Moments of a positive wave function for a sextic potential in three dimensions

(a) A particle in three dimensions has H = −∇² + V with V = r⁶ − r⁴ − 6r² (ħ²/2m = 1). E₀ is its lowest energy with angular momentum ℓ = 3. Enclose E₀ by the method of Handy and Bessis, with no trial state.
(b) As in (a), with V = r⁶ − 2r⁴ − 6r².
(c) As in (a), with V = r⁶ − 4r⁴ − 6r².

Bounds are rounded outwards (lower ones down, upper ones up). Gaps and percentages come from the rounded numbers as printed.

(a) Writing ψ = r³Yf(r), with Y a spherical harmonic, makes f a radial function in 9 dimensions, with ∇²f = f″ + 8f′/r and weight r⁸.

The lowest eigenfunction f is positive, so μₙ = (r²ⁿ e^(r²/4 − r⁴/4), f) are moments of a positive measure; set μ₀ = 1. Moving H onto the test function gives Eμₙ = (H(r²ⁿ e^(r²/4 − r⁴/4)), f), which fixes each next moment.

Eμ₀ = 19μ₁/4 − 9μ₀/2 gives μ₁ = (4E + 18)/19. Now μ₁ ≥ 0, that is E ≥ −4.5.

Eμ₁ = −18μ₀ − 13μ₁/2 + 35μ₂/4 gives μ₂ = (16E² + 176E + 1836)/665. By Cauchy–Schwarz, μ₀μ₂ − μ₁² ≥ 0, that is −32E² − 212E + 2943 ≥ 0. Its real zeros are near −13.5 and 6.834. It is negative for E ≥ 6.9, so E₀ < 6.9.

Eμ₂ = −44μ₁ − 17μ₂/2 + 51μ₃/4 gives μ₃ = (64E³ + 1248E² + 37968E + 173304)/33915. By Cauchy–Schwarz, μ₁μ₃ − μ₂² ≥ 0, that is −128E⁴ − 2256E³ + 47676E² + 475704E − 1960443 ≥ 0. Its real zeros are near −25.6, −11.4, 3.254 and 16.1. It is negative on [−4.5, 3.2], so E₀ > 3.2.

So 3.2 ≤ E₀ ≤ 6.9, a gap of 27% of the height above the bottom of the well (13.7). Numerically (uncertified) E₀ ≈ 5.50. On the same scale the lower bounds −4.5 and 3.2 miss it by 73% and 17%, and the upper by 10%.

(b) The lowest eigenfunction f is positive, so μₙ = (r²ⁿ e^(r²/2 − r⁴/4), f) are moments of a positive measure; set μ₀ = 1. Moving H onto the test function gives Eμₙ = (H(r²ⁿ e^(r²/2 − r⁴/4)), f), which fixes each next moment.

Eμ₀ = 4μ₁ − 9μ₀ gives μ₁ = (E + 9)/4. Now μ₁ ≥ 0, that is E ≥ −9.

Eμ₁ = −18μ₀ − 13μ₁ + 8μ₂ gives μ₂ = (E² + 22E + 189)/32. By Cauchy–Schwarz, μ₀μ₂ − μ₁² ≥ 0, that is −E² − 14E + 27 ≥ 0. Its real zeros are near −15.7 and 1.718. It is negative for E ≥ 1.8, so E₀ < 1.8.

Eμ₂ = −44μ₁ − 17μ₂ + 12μ₃ gives μ₃ = (E³ + 39E² + 915E + 6381)/384. By Cauchy–Schwarz, μ₁μ₃ − μ₂² ≥ 0, that is −E⁴ − 36E³ − 54E² + 4284E + 7695 ≥ 0. Its real zeros are near −29.6, −14.5, −1.802 and 9.92. It is negative on [−9, −1.9], so E₀ > −1.9.

So −1.9 ≤ E₀ ≤ 1.8, a gap of 29% of the height above the bottom of the well (12.8). Numerically (uncertified) E₀ ≈ 0.58. On the same scale the lower bounds −9.0 and −1.9 miss it by 75% and 19%, and the upper by 9.5%.

(c) The lowest eigenfunction f is positive, so μₙ = (r²ⁿ e^(r² − r⁴/4), f) are moments of a positive measure; set μ₀ = 1. Moving H onto the test function gives Eμₙ = (H(r²ⁿ e^(r² − r⁴/4)), f), which fixes each next moment.

Eμ₀ = μ₁ − 18μ₀ gives μ₁ = E + 18. Now μ₁ ≥ 0, that is E ≥ −18.

Eμ₁ = −18μ₀ − 26μ₁ + 5μ₂ gives μ₂ = (E² + 44E + 486)/5. By Cauchy–Schwarz, μ₀μ₂ − μ₁² ≥ 0, that is −2E² − 68E − 567 ≥ 0. Its real zeros are near −19.3 and −14.6548. It is negative for E ≥ −14.65, so E₀ < −14.65.

Eμ₂ = −44μ₁ − 34μ₂ + 9μ₃ gives μ₃ = (E³ + 78E² + 2202E + 20484)/45. By Cauchy–Schwarz, μ₁μ₃ − μ₂² ≥ 0, that is −2E⁴ − 156E³ − 4071E² − 42156E − 141102 ≥ 0. Its real zeros are near −37.0, −19.2, −15.3226 and −6.47. It is negative on [−18, −15.33], so E₀ > −15.33.

So −15.33 ≤ E₀ ≤ −14.65, a gap of 5.4% of the height above the bottom of the well (12.6). Numerically (uncertified) E₀ ≈ −14.851. On the same scale the lower bounds −18.00 and −15.33 miss it by 25% and 3.8%, and the upper by 1.6%.